Three bosons on a ring with a lattice of four wells

Three bosons (ħ = m = 1) move in the continuum on a ring of circumference 16, with −8 ≤ x ≤ 8, in the potential v(x) = −0.5 cos(πx/2). They have the Gaussian repulsion w(r) = exp(−4r²) along the chord r = (16/π)|sin(πΔx/16)|. E is the lowest level without flux. What does a flux Φ of half a quantum do?

Bounds, including those on one-particle levels, are rounded outwards (lower ones down, upper ones up). Gaps come from the printed numbers.

The lowest one-particle levels are:
Φ | orbital | free wavenumber | energy to first order in v | certified at least
0 | 1 | 0 | 0 + 0 | −0.095
0 | 2, 3 | ±(1/8)π | 0.077 + 0 ± 0 | −0.042, −0.042
0 | 4, 5 | ±(1/4)π | 0.308 + 0 ± 0.250 | 0.035, 0.530
½ | 1, 2 | ±(1/16)π | 0.019 + 0 ± 0 | −0.081, −0.081
Dropping w gives E ≥ −3 × 0.095 = −0.285.

A preliminary trial state gives E ≤ −0.2. Bazley's inequality w ≥ P[P(w + c)⁻¹P]⁻¹P − c holds for any projection P and shift c > 0. If P keeps the orbital products with energy under the cutoff −0.2 + 3c, all others stay at or above −0.2, and a finite matrix gives the bound. Projected singly, the pairs in the orbitals (1,1,1), even or odd under exchange, would trade means for harmonic means:
pair | number | ⟨w⟩ | 1/⟨1/(w + 0.05)⟩ − 0.05
(1,1) even | 3 | 0.068 | 0.007
First order is about −0.285 + 3 × 0.068 ≈ −0.081. The cutoff −0.05 keeps 13 states and gives −0.261.

Rayleigh–Ritz gives upper bounds, and gaps are relative to w's effect, 0.0763.
c | cutoff | states | lower | upper | gap | time
0.05 | −0.05 | 13 | −0.27 | −0.15 | 157% | 20 ms
0.3 | 0.7 | 44 | −0.228 | −0.204 | 31% | 20 ms
0.7 | 1.9 | 121 | −0.2164 | −0.2069 | 12% | 30 ms
1.5 | 4.3 | 353 | −0.2111 | −0.2082 | 3.8% | 70 ms
3 | 8.8 | 979 | −0.20932 | −0.20866 | 0.87% | 0.43 s
So −0.20932 ≤ E ≤ −0.20866.

The same method encloses the other state.
state | bound without w | main orbitals and weight | lower | upper | minus E
lowest level at Φ = ½ | −0.243 | degenerate | −0.17727 | −0.17678 | [0.03139, 0.03254]
The flux raises the ground state by between 0.03139 and 0.03254.

Other repulsions give:
w | ground state at Φ = 0 | at Φ = ½ | shift
0.1 exp(−4r²) | [−0.26764, −0.26752] | [−0.22549, −0.22538] | [0.04203, 0.04226]
0.25 exp(−4r²) | [−0.24935, −0.24891] | [−0.20875, −0.20836] | [0.04016, 0.04099]
0.5 exp(−4r²) | [−0.22996, −0.22898] | [−0.19280, −0.19204] | [0.03618, 0.03792]
1.5 exp(−4r²) | [−0.2001, −0.1982] | [−0.1704, −0.1690] | [0.0278, 0.0311]